Effective mass along ∇x from the ground state's density, in a rectangular lattice with plane group pg

In the infinite continuum, H = −∇² + (∇²√ρ)/√ρ has ground state √ρ, where

ρ = 1 + 0.5 C₁ − 0.4 C₂ − 0.4 C₃
C₁ = cos x
C₂ = sin x sin y
C₃ = sin 2x cos y

The coordinates are the phases of the reciprocal basis vectors, in which ∇² = ∂x² + 2∂y². For small k along ∇x the lowest band is φ|k|². Bound φ = m/m*, which is also a mean-field condensate's superfluid fraction at this density.

Bounds are rounded outwards (lower ones down, upper ones up). Percentages come from the printed numbers.

For periodic u, the state √ρ exp(iκ(x + u)) has energy κ²J, where J = ⟨ρ|∇(x + u)|²⟩ is a mean over the cell. The best u is exact to order κ², so φ = min J. Subdividing the cell proves 0.14 ≤ ρ ≤ 1.86, so φ ≥ 0.14. By Cauchy–Schwarz, any conserved current also gives a lower bound. A uniform one gives φ ≥ 1/⟨1/ρ⟩ ≥ 0.72, and straight streamlines (Leggett) the mean of each line's harmonic mean, φ ≥ 0.73. At fixed x, ρ averages to 1 + 0.5 cos x, so the best u(x) gives the harmonic mean of that, φ ≤ 0.87.

Any u has a residual r = ∇·ρ∇(x + u), and correcting it would lower J by exactly ⟨r (−∇·ρ∇)⁻¹ r⟩. Replacing ρ there by its extremes puts the minimum between J − R/0.14 and J − R/1.86, where R = ⟨r (−∇²)⁻¹ r⟩. These 13 waves are needed, with −∇²f = tf:

wave | t | mean square
f₁ = sin x | 1 | 1/2
f₂ = cos x sin y | 3 | 1/4
f₃ = cos 2x cos y | 6 | 1/4
f₄ = sin y | 2 | 1/2
f₅ = cos x cos y | 3 | 1/4
f₆ = sin 2x | 4 | 1/2
f₇ = cos 2x sin y | 6 | 1/4
f₈ = sin x sin 2y | 9 | 1/4
f₉ = cos 3x cos y | 11 | 1/4
f₁₀ = sin 2x cos 2y | 12 | 1/4
f₁₁ = sin 4x | 16 | 1/2
f₁₂ = sin 3x sin 2y | 17 | 1/4
f₁₃ = sin 4x cos 2y | 24 | 1/4

∇x·∇C₁ = −f₁, ∇x·∇C₂ = f₂ and ∇x·∇C₃ = 2 f₃. So u = 0 has r = −0.5 f₁ − 0.4 f₂ − 0.8 f₃ and R = 0.5²×(1/2)/1 + 0.4²×(1/4)/3 + 0.8²×(1/4)/6 ≈ 0.1650, giving −0.18 ≤ φ ≤ 0.92, which gains nothing from below. Next vary u in f₁, f₂ and f₃.

−∇·(C₁∇f₁) = f₆
−∇·(C₂∇f₁) = −f₇
−∇·(C₃∇f₁) = −(1/2) f₅ − (3/2) f₉
−∇·(C₁∇f₂) = f₄ + 2 f₇
−∇·(C₂∇f₂) = (1/2) f₆ − (3/2) f₁₀
−∇·(C₃∇f₂) = (3/4) f₈ + (7/4) f₁₂
−∇·(C₁∇f₃) = 2 f₅ + 4 f₉
−∇·(C₂∇f₃) = −(3/2) f₈ + (5/2) f₁₂
−∇·(C₃∇f₃) = 2 f₁₁ + 3 f₁₃

With coefficients c₁, c₂ and c₃, J = 1 + 0.5 c₁ + 0.2 c₂ + 0.4 c₃ + 0.5 c₁² + 0.75 c₂² + 1.5 c₃². Near its minimum, u = −0.5 f₁ − 0.13 f₂ − 0.13 f₃ has J ≈ 0.835 and
r = −0.01 f₂ − 0.02 f₃ + 0.065 f₄ + 0.23 f₅ + 0.224 f₆ + 0.33 f₇ + 0.039 f₈ + 0.56 f₉ + 0.078 f₁₀ − 0.104 f₁₁ − 0.221 f₁₂ − 0.156 f₁₃.
Then R ≈ 0.0249 (its largest parts being 29% from f₉, 25% from f₆ and 18% from f₇), so 0.65 ≤ φ ≤ 0.83. The best u has the symmetry of ∇x·∇ρ, and all such waves up to a cutoff give:

symmetrized waves in u | J ≤ | φ ≥ | φ ≤ | width/(1 − φ) | time
8 with t ≤ 6 | 0.817 | 0.728 | 0.810 | 40% | 0.9 ms
18 with t ≤ 17 | 0.803 | 0.779 | 0.802 | 11% | 0.8 ms
42 with t ≤ 36 | 0.7983 | 0.7951 | 0.7981 | 1.5% | 5 ms
93 with t ≤ 82 | 0.79755 | 0.79729 | 0.79753 | 0.12% | 1 ms
205 with t ≤ 179 | 0.7974793 | 0.7974728 | 0.7974788 | 0.0030% | 7 ms

So 1.2539518 ≤ m*/m ≤ 1.2539613. Second order in ρ − 1 gives 1 − 0.1650, which is provably too high, by about 19% of 1 − φ. Along ∇y, φ lies in [0.952, 0.953], so that direction is lighter.

Changing the modulation gives:

ρ | second order | certified φ
1 + 0.25 C₁ − 0.2 C₂ − 0.2 C₃ | 0.959 | [0.957, 0.958]
1 − 0.4 C₂ − 0.4 C₃ | 0.960 | [0.958, 0.959]
1 + 0.5 C₁ − 0.4 C₃ | 0.848 | [0.820, 0.821]
1 + 0.5 C₁ − 0.4 C₂ | 0.862 | [0.846, 0.847]